An acceptor in a spherical valence band under uniaxial strain

The Luttinger parameters are γ₁ = 1 and γ₂ = γ₃ = 0.1. With spin-3/2 matrices J, in effective atomic units, H = 0.625p² − 0.1(p·J)² − 0.25J_z² − 1/r. Enclose E, the lowest level with F_z = L_z + J_z = 3/2 and even parity, in the 3D continuum.

Bounds are rounded outwards (lower ones down, upper ones up). Gaps and percentages come from the printed numbers.

The bands' inverse masses are 0.8 and 1.2. At p = 0 the states J_z = 3/2, 1/2, −1/2, −3/2 have energies −0.5625, −0.0625, −0.0625 and −0.5625, so the lowest edge is E₀ = −0.5625. The kinetic energy is ½p·Gp for a 12×12 matrix G, whose symmetric choice has eigenvalues 0.6 (×4), 1.1 (×6) and 1.5 (×2). The momenta commute, so 0.2iε_abc J_c can be added to G_ab for free, which makes them 0.8 (×10) and 2 (×2).

The kinetic energy is at least 0.4p², and the sector's lowest Coulomb level has n = 1, so E ≥ −1/(2·0.8·1²) − 0.5625 ≥ −1.1875. From above, the trial function e^(−λr) with nℓ, m, spin = 1s, 0, 3/2 has ⟨H⟩ = 0.5λ² − λ − 0.5625, and λ = 1 gives E ≤ −1.0625.

To prove E ≥ ε, show that H − ε has no negative eigenvalue. For a share t of the kinetic energy, write H − ε = [t(p² + λ²)/2 − 1/r] + W. The bracket is diagonal in the Sturmians, which are Coulomb functions with the common exponent λ and ⟨1/r⟩ = 1. Its entries are tλn − 1, with n = radial nodes + ℓ + 1, so only the first few are negative. W is a sum of squares ‖Xψ‖². Projecting each Xψ on a few Sturmians can only lower it, and leaves a finite matrix (Bazley–Fox).

Take t = 0.79, λ = 1.2 and ε = −1.1314, so that W = ½p·(G − 0.79)p + diag(0.0001, 0.5001, 0.5001, 0.0001). Drop the last term, which is positive. Let c₁ to c₁₀ be ψ's coefficients on (nℓ, m, spin) = (1s, 0, 3/2), (2s, 0, 3/2), (3s, 0, 3/2), (3d, 2, −1/2), (3d, 1, 1/2), (3d, 0, 3/2), (4s, 0, 3/2), (4d, 2, −1/2), (4d, 1, 1/2), (4d, 0, 3/2). The bracket is nonnegative on all others, and on these it gives
  −0.052c₁² + 0.896c₂² + 1.844c₃² + 1.844c₄² + 1.844c₅² + 1.844c₆² + 2.792c₇² + 2.792c₈² + 2.792c₉² + 2.792c₁₀².
Projected on n ≤ 3, the term in p·(G − t)p adds
  0.1134(c₁ + (√2/3)c₂ − (√3/3)c₃ + (40√3/63)c₄ − (40√3/63)c₅ + (20√6/63)c₆ − (1/3)c₇ + (20√2/63)c₈ − (20√2/63)c₉ + (20/63)c₁₀)²
  + 0.1260(c₂ − (√2/2)c₇ + (20/21)c₈ − (20/21)c₉ + (10√2/21)c₁₀)²
  + 0.01406(c₄ − (20/41)c₅ + (10√2/41)c₆ + (√6/6)c₈ − (10√6/123)c₉ + (10√3/123)c₁₀)²
  + 0.01071(c₅ − (10√2/61)c₆ + (√6/6)c₉ − (10√3/183)c₁₀)²
  + 0.008380(c₆ + (√6/6)c₁₀)²
  + 0.01171(c₈ − (20/41)c₉ + (10√2/41)c₁₀)²
  + 0.008927(c₉ − (10√2/61)c₁₀)²
  + 0.006984(c₁₀)².
The sum has the diagonal 0.0614, 1.05, 1.88, 2.00, 2.00, 1.92, 2.87, 2.94, 2.94, 2.87. Eliminating c₁₀ down to c₁ gives the pivots 2.87, 2.94, 2.93, 2.86, 1.92, 1.99, 1.98, 1.88, 1.02, 0.039. With no negative pivots, E ≥ −1.1314.

Now every square is projected on n ≤ N + 1 and ℓ ≤ max ℓ + 1. The upper bound is Rayleigh–Ritz's on n ≤ N, with its own λ, and both are checked in interval arithmetic.
N | max ℓ | functions | λ | t | lower | upper | gap/binding | seconds, given λ
1 | 0 | 1 | 1.1 | 0.79 | −1.107 | −1.062 | 0.087 | 0.09
2 | 1 | 2 | 1.1 | 0.79 | −1.088 | −1.062 | 0.051 | 0.1
3 | 2 | 6 | 1.1 | 0.79 | −1.0819 | −1.0753 | 0.013 | 0.09
5 | 4 | 18 | 1.1 | 0.79 | −1.0786 | −1.07660 | 0.0039 | 0.1
7 | 5 | 34 | 1.1 | 0.79 | −1.07769 | −1.076842 | 0.0016 | 0.1
10 | 6 | 74 | 1.1 | 0.79 | −1.07723 | −1.076877 | 6.9e-4 | 0.1
14 | 7 | 122 | 1.1 | 0.79 | −1.07703 | −1.076886 | 2.8e-4 | 0.2
20 | 8 | 242 | 1.1 | 0.79 | −1.076943 | −1.076888 | 1.1e-4 | 0.3
28 | 10 | 442 | 1.1 | 0.79 | −1.076911 | −1.076888 | 4.5e-5 | 0.6
36 | 12 | 698 | 1.1 | 0.79 | −1.076900 | −1.076889 | 2.1e-5 | 2
The binding energy obeys 0.514389 ≤ E₀ − E ≤ 0.514400, and relative gaps use its lower end. The earlier lower bounds fall short of the best upper one by 22% (heaviest mass) and 11% (the worked projection).

Keeping only the lowest angular momenta, at N = 20 and the same λ, with t searched afresh:
max ℓ | its weight in ψ at N = 36 (uncertified) | lower | upper
0 | 0.9907 | −1.0822 | −1.062
2 | 0.0092 | −1.076944 | −1.076884
4 | 2.7e-6 | −1.076943 | −1.076888
6 | 6.6e-10 | −1.076943 | −1.076888

The best Ritz function's moments (uncertified), with the first trial's in brackets, are ⟨1/r⟩ ≈ 1.03 (1.00), ⟨r⟩ ≈ 1.46 (1.50), ⟨p²⟩ ≈ 1.09 (1.00), ⟨J_z⟩ ≈ 1.49 (1.50) and ⟨J_z²⟩ ≈ 2.24 (2.25).

Other levels, bounded the same way:
sector | level | lower | upper | level − E ≥ | ≤
F_z = 1/2, even | 1 | −0.62488 | −0.62477 | 0.45200 | 0.45213
F_z = 3/2, odd | 1 | −0.70106 | −0.70105 | 0.37582 | 0.37585
F_z = 1/2, odd | 1 | −0.68509 | −0.68507 | 0.39179 | 0.39183

Varying the coefficient of J_z²:
coefficient of J_z² | E₀ | binding at least | at most
0 | 0 | 0.51871 | 0.51874
−0.125 | −9/32 | 0.51608 | 0.51611
−0.25 | −0.5625 | 0.51438 | 0.51440
−0.5 | −1.125 | 0.51225 | 0.51229
−1 | −2.25 | 0.51001 | 0.51004